A conformal image of the disc, of degree 6

The region is the image of |z| < 1 under f = z + z²/3 + 2z³/9 + z⁴/6 + 2z⁵/15 + z⁶/18. Bound the lowest eigenvalue λ of the continuum −∇² with a hard wall.

Bounds are rounded outwards (lower ones down, upper ones up). Gaps and percentages come from the printed bounds.

Here f′ = 1 + 2z/3 + 2z²/3 + 2z³/3 + 2z⁴/3 + z⁵/3. As (1 − z)f′ = 1 − z/3 − z⁵/3 − z⁶/3 has a positive real part, f is close-to-convex and so one-to-one (Kaplan). Pulled back to the disc, with z = r exp(iθ), the problem is −∇²ψ = λ|f′|²ψ. The area is π(1 + 2/9 + 4/27 + 1/9 + 4/45 + 1/54) ≤ 1.58889π, so with j = 2.4048255…, Faber–Krahn gives λ ≥ j²/1.58889 ≥ 3.639. The trial state 1 − r² gives λ ≤ 1/(1/6 + 1/54 + 1/135 + 1/270 + 2/945 + 1/3024) ≤ 5.032. The torsion function solves −∇²w₁ = |f′|² term by term:

source | term of w₁ | ∫source×w₁/π
1 | (1 − r²)/4 | 41/252
4r²/9 | (1 − r⁴)/36 | 0.025114
4r⁴/9 | (1 − r⁶)/81 | 0.012895
4r⁶/9 | (1 − r⁸)/144 | 0.007884
4r⁸/9 | (1 − r¹⁰)/225 | 0.005330
r¹⁰/9 | (1 − r¹²)/1296 | 0.000962
4r/3 × cos θ | (r − r³)/6 × cos θ | 2/63
8r³/9 × cos θ | (r − r⁵)/27 × cos θ | 25/2268
8r⁵/9 × cos θ | (r − r⁷)/54 × cos θ | 0.006803
8r⁷/9 × cos θ | (r − r⁹)/90 × cos θ | 0.004631
4r⁹/9 × cos θ | (r − r¹¹)/270 × cos θ | 0.001680
4r²/3 × cos 2θ | (r² − r⁴)/9 × cos 2θ | 37/3402
8r⁴/9 × cos 2θ | (r² − r⁶)/36 × cos 2θ | 0.004461
8r⁶/9 × cos 2θ | 2(r² − r⁸)/135 × cos 2θ | 0.003028
4r⁸/9 × cos 2θ | (r² − r¹⁰)/216 × cos 2θ | 0.001097
4r³/3 × cos 3θ | (r³ − r⁵)/12 × cos 3θ | 0.004453
8r⁵/9 × cos 3θ | (r³ − r⁷)/45 × cos 3θ | 0.002005
4r⁷/9 × cos 3θ | (r³ − r⁹)/162 × cos 3θ | 0.000723
4r⁴/3 × cos 4θ | (r⁴ − r⁶)/15 × cos 4θ | 0.001834
4r⁶/9 × cos 4θ | (r⁴ − r⁸)/108 × cos 4θ | 0.000438
2r⁵/3 × cos 5θ | (r⁵ − r⁷)/36 × cos 5θ | 1/4536

The last column adds up to m₁ ≤ 0.29991. The disc with the same torsional rigidity πm₁ has a lower level (Kohler-Jobin), so λ ≥ j²/√(8m₁) ≥ 3.7335. Iterate −∇²wₙ₊₁ = |f′|²wₙ exactly, with mₙ = ∫|f′|²wₙ/π and m₀ = area/π. Then wₙ has the energy m₂ₙ₋₁/m₂ₙ, an upper bound, and the variance m₂ₙ₋₂/m₂ₙ − (m₂ₙ₋₁/m₂ₙ)². From below, Payne–Rayner's (∫ψ)² ≥ (4π/λ)∫ψ² gives λ²ⁿ⁺¹ ≥ 4/m₂ₙ, and Temple can use λ₂ ≥ 7.27, twice Faber–Krahn's bound (Krahn–Szegő).

n | m₂ₙ₋₁ | m₂ₙ | variance | Payne–Rayner | Temple | upper | Temple's gap/upper | time so far
1 | 0.29990232 | 0.076024147 | 5.338 | 3.7471 | 2.339 | 3.945 | 41% | 3 ms
2 | 0.019913470 | 0.0052451530 | 0.080 | 3.7710 | 3.773 | 3.797 | 0.63% | 20 ms
3 | 0.0013830424 | 0.00036476100 | 0.0032 | 3.7770 | 3.79073 | 3.79165 | 0.024% | 70 ms

The best mixtures of the first two, three and four iterates put λ in [3.781, 3.793], [3.791362, 3.791419] and [3.791407, 3.791409]. Against the last upper bound, Faber–Krahn is 4.0% too low, and Kohler-Jobin 1.5%.